Quantum bond vibrations in a C₁₆H₁₄²⁻ skeleton with two six-membered rings

In a Su–Schrieffer–Heeger model without Coulomb terms, 18 π electrons in all, each of spin ½, move on 16 carbon atoms, bonded along 1–2–3–4–5–6–7–8–9–10–11–12–13, 5–16–15–14–7, 6–11. The one-electron matrix h has −t on each of the 17 bonds, and each t is the coordinate of its own untruncated oscillator, with the potential (t − 1)²/κ and the quantum ω. In units of an unstrained bond's hopping, κ = 0.8 and ω = 0.05. Enclose the ground energy E, counted from the free oscillators' zero-point energy.

Bounds are rounded outwards (lower ones down, upper ones up), and both terms of a bond's energy are rounded so as to lower it. The tables' gaps come from the printed numbers.

At t = 1, det(x + h) = (x − 1)(x + 1)(x⁷ + 2x⁶ − 6x⁵ − 10x⁴ + 11x³ + 13x² − 5x − 3)(x⁷ − 2x⁶ − 6x⁵ + 10x⁴ + 11x³ − 13x² − 5x + 3). The occupied Hückel levels are −2.420, −1.850, −1.668, −1.452, −1.123, −1.000, −0.652, −0.378, 0.378, which give −20.330. A Lewis structure that doubles 1–2, 3–4, 5–16, 6–11, 7–8, 9–10, 12–13, at t = 1.8, gives E ≤ −7·2.8 = −19.6.

At any geometry the electrons' energy is at least −tr|X| + 2μ, with X = h − μ, and tr|X| ≤ tr(A + XA⁻¹X)/2 for every matrix A > 0. That is quadratic in the t's, so H lies above a set of softened harmonic oscillators. For μ = 0 and a diagonal A, each atom adds −A/2. A bond gains −ct², with c the mean of 1/A on its two atoms, and its ground energy is −c/(1 − κc) + (ω/2)(√(1 − κc) − 1).
A = 2.3, as in McClelland's bound, gives E ≥ −16·1.15 − 17(0.6667 + 0.0049) = −29.8172. Better, take A = 1.7 on the two atoms with one bond, 2.2 on the ten atoms with two bonds and 2.6 on the four atoms with three bonds:
two bonds of type 1–2: c = 195/374, 1 − κc = 109/187, energy −0.8945 − 0.006
six bonds of type 2–2: c = 5/11, 1 − κc = 7/11, energy −0.7143 − 0.0051
six bonds of type 2–3: c = 60/143, 1 − κc = 95/143, energy −0.6316 − 0.0047
three bonds of type 3–3: c = 5/13, 1 − κc = 9/13, energy −0.5556 − 0.0042
So E ≥ −(2·1.7 + 10·2.2 + 4·2.6)/2 − 2·0.9005 − 6·0.7194 − 6·0.6363 − 3·0.5598 = −29.5146.

From above, relaxing the bonds to t = 1 + κp, with p the bond order, moves the levels to −3.48, −2.74, −2.47, −2.18, −1.74, −1.52, −1.09, −0.53, 0.53, at an elastic cost of 5.074. From the unrounded levels, that determinant gives E ≤ −25.368, and mixing in states with one phonon and one electron–hole pair gives E ≤ −25.404 (40 ms). The unrounded levels' HOMO–LUMO gap goes from 0.274 to 0.558. The tables give upper minus lower bound relative to the upper bound's gain over Hückel, here 5.074. The choice A = |X|, with μ at the Fermi level, makes the inequality exact at one geometry. At the relaxed one its diagonal is 1.51, 2.12, 1.90, 1.92, 2.27, 2.23, 2.34, 1.92, 2.06, 1.96, 2.25, 2.08, 1.63, 1.88, 2.07, 1.93. The first two rows are worked above, and the last bound is a separate certificate with a full matrix A.
A | E ≥ | gap
a number | −29.8172 | 87%
by number of bonds | −29.5146 | 81%
|X| with every t ≈ 1.48 | no bound: the oscillators are unstable | undefined
|X| at the relaxed geometry | no bound: the oscillators are unstable | undefined
optimized (0.1 s) | −25.576 | 3.4%

The optimized A leaves frequencies of 0.16 to 0.79 times ω. Against the determinant it loses 0.208, 9.8% of that in the potential's minimum and 90.2% in zero-point energy, while the phonon admixture gains 0.036. Uncertified:
bonds | Hückel p | relaxed t | mean t in the lower bound
1–2 | 0.74 | 1.62 | 1.62
2–3 | 0.60 | 1.46 | 1.44
3–4 | 0.58 | 1.44 | 1.47
4–5 | 0.60 | 1.52 | 1.48
5–6 | 0.47 | 1.34 | 1.36
5–16 | 0.48 | 1.34 | 1.37
6–7 | 0.53 | 1.42 | 1.42
6–11 | 0.55 | 1.48 | 1.44
7–8 | 0.56 | 1.45 | 1.44
7–14 | 0.54 | 1.44 | 1.43
8–9 | 0.64 | 1.52 | 1.51
9–10 | 0.68 | 1.55 | 1.54
10–11 | 0.55 | 1.45 | 1.44
11–12 | 0.46 | 1.30 | 1.33
12–13 | 0.86 | 1.73 | 1.70
14–15 | 0.61 | 1.46 | 1.48
15–16 | 0.71 | 1.60 | 1.57

one change | range of relaxed t | E ≥, relaxed A | E ≥, optimized A | E ≤ | gap
ω = 0.03 | as above | unstable | −25.500 | −25.390 | 2.2%
ω = 0.3 | as above | unstable | −26.377 | −25.553 | 16%
ω = 0.5 | as above | unstable | −26.922 | −25.647 | 24%
ω = 1 | as above | unstable | −28.126 | −25.830 | 42%
κ = 0.1 | 1.04 to 1.09 | −20.988 | −20.988 | −20.962 | 4.1%
κ = 0.2 | 1.09 to 1.17 | −21.645 | −21.643 | −21.595 | 3.8%
κ = 0.3 | 1.13 to 1.26 | −22.301 | −22.298 | −22.228 | 3.7%
κ = 1.2 | 1.40 to 2.12 | unstable | −28.241 | −27.960 | 3.7%
κ = 1.5 | 1.47 to 2.42 | unstable | −30.284 | −29.885 | 4.2%